Density-matrix conditions for a 12-site piece of the triangular lattice in the Hubbard model

The sites, with one orbital each, lie on a triangular grid:

   1
 2   3   4   5   6
   7       8   9  10
            11  12

The 20 nearest-neighbour bonds are 1–2–3–4–5–6, 8–9–10, 11–12, 1–3, 2–7, 3–7, 4–8, 5–8, 5–9, 6–9, 6–10, 8–11, 9–11, 9–12 and 10–12. The Hamiltonian is H = −t Σ hᵢⱼ + U Σ nᵢ↑nᵢ↓, where hᵢⱼ = Σσ (c†ᵢσ cⱼσ + h.c.) hops along a bond. Here t = −1 and U = 12, so energies are in units of |t|.

We bound E₀, the lowest energy of this finite lattice model with 12 electrons and any spin, by minimizing ⟨H⟩ under conditions that every two-electron density matrix obeys. The dual solutions are verified in interval arithmetic.

Bounds are rounded outwards (lower ones down, upper ones up). Gaps, gains and their percentages come from the printed numbers.

The one-electron levels are −2.082, −2, −1.603, −1.352, −1 (twice), −0.054, 0, 1, 1.592, 2.698 and 3.802, so 12 free electrons close a shell below a gap of 0.946. The best determinant found, with Sᶻ = 1, gives E₀ ≤ −2.484 and a Lanczos vector of spin 0 over 853,776 determinants gives E₀ ≤ −3.330, a correlation energy of 0.846.

Averaged over spin rotations and the four permutations of the sites that preserve H, the one- and two-electron density matrices have 2169 distinct entries, which fix ⟨H⟩ and are tied by ⟨Σnᵢ⟩ = 12 and ⟨c†c(Σnᵢ − 12)⟩ = 0. Condition D asks for ⟨A†A⟩ ≥ 0 for every combination A of products cc, which gives blocks of 78 singlet and 66 triplet pairs. Alone, it lets all 66 electron pairs take the ground state of two electrons with the one-body terms divided by 11. That energy is at least −0.3536 for a singlet and −0.3711 for a triplet, so E₀ ≥ 66×(−0.3711) = −24.4926. This puts 6.00 electrons in one orbital.

Q does the same for c†c†, and G for c†c less a constant, with 144 charge and 144 spin operators. T1 and T2 ask for ⟨A†A + AA†⟩ ≥ 0 with A made of ccc or of c†cc, in which three-electron terms cancel. Here their terms lie on at most two sites or on one of the 35 connected triples. Symmetry splits the blocks further.

conditions | largest block | seconds | E₀ ≥ | gap/correlation energy
DQ | 43 | 4.2 | −8.810 | 648%
DG | 74 | 9.2 | −4.792 | 173%
DQG | 74 | 12 | −4.627 | 153%
DQG + T1 | 102 | 15 | −3.975 | 76%
DQG + T2 terms within a bond | 74 | 10 | −4.306 | 115%
DQG + T2 terms on any two sites | 206 | 15 | −3.757 | 50%
DQG + T1 + T2 | 314 | 31 | −3.615 | 34%

The optima found violate the missing conditions by these lowest eigenvalues, for A with a unit vector of coefficients over distinct products of spin orbitals.

optimum | Q (singlet, triplet) | G (charge, spin) | T1 (spin ½, 3/2) | T2 (spin ½, 3/2)
D | −5.0, −2.0 | −30, −8.0 | −4.2, −1.8 | −22, −5.3
DQ | imposed | −1.1, −1.4 | −0.21, −0.15 | −1.3, −1.4
DG | −0.11, −0.015 | imposed | −0.16, −0.064 | −0.24, −0.15
DQG | imposed | imposed | −0.14, −0.066 | −0.20, −0.14
DQG + T1 | imposed | imposed | imposed | −0.10, −0.10

A most violated T2 operator at the DQG optimum has 0.6%, 65.7% and 33.7% of its weight on one, two and three sites. Of the 1.012 that T1 and T2 gain together, T1 alone brings 64% and T2 within bonds 32%. Taking one block out of DQG lowers its unrounded bound by 0.470 for G's spin block, 0.172 for D's singlets, 0.164 for Q's singlets, 0.128 for G's charge block and 0.002 for D's triplets, and by under 0.001 for Q's triplets. Some of the uncertified optimal moments compare with the symmetry-averaged trial state's as follows.

moment | DQ | DQG | all five | trial state
⟨n₁⟩ | 0.998 | 1.001 | 1.005 | 1.005
⟨n₂⟩ | 1.002 | 0.998 | 0.997 | 0.996
⟨n₃⟩ | 0.998 | 0.998 | 0.995 | 0.995
⟨n₄⟩ | 0.993 | 0.997 | 0.999 | 1.003
⟨n₅⟩ | 1.002 | 1.001 | 1.000 | 0.999
⟨n₁↑n₁↓⟩ | 0.017 | 0.019 | 0.020 | 0.020
⟨n₂↑n₂↓⟩ | 0.023 | 0.020 | 0.018 | 0.016
⟨n₃↑n₃↓⟩ | 0.023 | 0.026 | 0.024 | 0.021
⟨n₄↑n₄↓⟩ | 0.020 | 0.026 | 0.026 | 0.023
⟨n₅↑n₅↓⟩ | 0.027 | 0.031 | 0.029 | 0.022
⟨h₁₂⟩ | −0.781 | −0.463 | −0.453 | −0.449
⟨h₁₃⟩ | −0.524 | −0.419 | −0.390 | −0.406
⟨h₂₃⟩ | −0.414 | −0.220 | −0.082 | −0.033
⟨h₃₄⟩ | −0.857 | −0.521 | −0.450 | −0.354
⟨h₄₅⟩ | −0.597 | −0.450 | −0.398 | −0.369
⟨S₁·S₂⟩ | −1.110 | −0.356 | −0.460 | −0.477
⟨S₁·S₃⟩ | −0.536 | −0.264 | −0.350 | −0.408
⟨S₂·S₃⟩ | −0.353 | 0.032 | 0.142 | 0.199
⟨S₃·S₄⟩ | −1.146 | −0.383 | −0.349 | −0.282
natural occupation 5 | 1.502 | 1.227 | 1.214 | 1.105
natural occupation 6 | 1.458 | 1.195 | 1.143 | 1.091
natural occupation 7 | 0.840 | 0.961 | 1.000 | 1.000
natural occupation 8 | 0.458 | 0.838 | 0.895 | 0.953

As the electron number N varies, the first three rungs give these lower bounds.

N | best determinant | trial spin | E₀ ≤ | DQ | DG | DQG | last gap/correlation energy
8 | −9.091 | 1 | −9.426 | −12.310 | −10.806 | −10.634 | 361%
9 | −8.149 | 3/2 | −8.977 | −12.768 | −10.759 | −10.531 | 188%
10 | −6.691 | 0 | −7.606 | −12.719 | −10.069 | −9.808 | 241%
11 | −4.779 | 1/2 | −5.743 | −11.843 | −8.444 | −8.186 | 253%
12 | −2.484 | 0 | −3.330 | −8.810 | −4.792 | −4.627 | 153%
13 | 7.245 | 1/2 | 5.608 | −1.033 | 1.519 | 3.202 | 147%
14 | 17.589 | 0 | 15.283 | 9.076 | 8.952 | 13.032 | 98%